Valence bonds for a Heisenberg magnet on a square pyramid

Site i has spin sᵢ and spin vector Sᵢ (ħ = 1). Enclose the lowest level E₀ of total spin 1/2, for
  (a) H = 3S₁·S₂ + 3S₁·S₄ + S₁·S₅ + 3S₂·S₃ + S₂·S₅ + 3S₃·S₄ + S₃·S₅ + S₄·S₅, with all spins 1/2
  (b) H = 2S₁·S₂ + 3S₁·S₄ + 2S₁·S₅ + 2S₂·S₃ + 3S₂·S₅ + 2S₃·S₄ + 3S₃·S₅ + 2S₄·S₅, with all spins 1/2
  (c) H = 2S₁·S₂ + 2S₁·S₄ + 3S₁·S₅ + 2S₂·S₃ + 3S₂·S₅ + 2S₃·S₄ + 3S₃·S₅ + 3S₄·S₅, with all spins 1/2

(a) Let (i j) be the singlet ↑ᵢ↓ⱼ − ↓ᵢ↑ⱼ, and let the unpaired spin point up. A basis is a = (1 2)(3 4), b = (2 3)(4 5), c = (1 2)(4 5), d = (1 4)(2 3), e = (2 5)(3 4). The operator Tᵢⱼ = ½ − 2Sᵢ·Sⱼ is 1 minus the swap, and crossed bonds reduce by (1 3)(2 4) = (1 2)(3 4) + (1 4)(2 3) and (1 3)↑₂ = (1 2)↑₃ + (2 3)↑₁. It turns a, b, c, d, e into
  T₁₂: 2a, −c, 2c, −a, −a
  T₁₄: −d, −d, a + b + c + d + e, 2d, a + b + c + d + e
  T₁₅: a + e, b + d, −a − b − d − e, b + d, a + e
  T₂₃: −d, 2b, −b, 2d, −b
  T₂₅: −e, −e, a + b + c + d + e, a + b + c + d + e, 2e
  T₃₄: 2a, −e, −a, −a, 2e
  T₃₅: a + c, b + e, a + c, −a − b − c − e, b + e
  T₄₅: −c, 2b, 2c, −b, −b
Here H = 4 + K/2 with K = −3T₁₂ − 3T₁₄ − T₁₅ − 3T₂₃ − T₂₅ − 3T₃₄ − T₃₅ − T₄₅, and
  Ka = −14a + 6d
  Kb = −10b + 3c + 2d + 3e
  Kc = −a − 13c − 3d − 3e
  Kd = 6a − 14d
  Ke = −a − 3c − 3d − 13e

The characteristic polynomial is x⁵ + 64x⁴ + 1588x³ + 19120x² + 112000x + 256000 = (x + 8)(x + 10)²(x + 16)(x + 20). The lowest root is −20. Hence E₀ = −6. The best single pairing, (1 4)(2 3), has −9/2, so resonance supplies about 25% of E₀. An eigenvector is −a + d.

(b) Here H = 19/4 + K/2 with K = −2T₁₂ − 3T₁₄ − 2T₁₅ − 2T₂₃ − 3T₂₅ − 2T₃₄ − 3T₃₅ − 2T₄₅, and
  Ka = −13a − c + 5d + e
  Kb = −13b + 2c + d + 2e
  Kc = −5a − 2b − 17c − 4d − 4e
  Kd = 4a − 15d
  Ke = −3a − 2b − 3c − 3d − 18e

The characteristic polynomial is x⁵ + 76x⁴ + 2274x³ + 33428x² + 240909x + 678896 = (x² + 34x + 281)(x³ + 42x² + 565x + 2416). At x = −19 − u, x³ + 42x² + 565x + 2416 is −(u³ + 15u² + 52u + 16), which has no zero for u ≥ 0. The lowest root is −17 − 2√2 ≈ −19.8284. Hence E₀ = −15/4 − √2 ≈ −5.1642. The best single pairing, (1 4)(2 5), has −9/2, so resonance supplies about 13% of E₀.

(c) Here H = 5 + K/2 with K = −2T₁₂ − 2T₁₄ − 3T₁₅ − 2T₂₃ − 3T₂₅ − 2T₃₄ − 3T₃₅ − 3T₄₅, and
  Ka = −14a + 4d
  Kb = −16b + 2c − d + 2e
  Kc = −3a − 18c − 2d − 2e
  Kd = 4a − 14d
  Ke = −3a − 2c − 2d − 18e

The characteristic polynomial is x⁵ + 80x⁴ + 2532x³ + 39568x² + 304640x + 921600 = (x + 10)(x + 16)²(x + 18)(x + 20). The lowest root is −20. Hence E₀ = −5. The best single pairing, (1 2)(4 5), has −15/4, so resonance supplies about 25% of E₀. An eigenvector is a + c + e.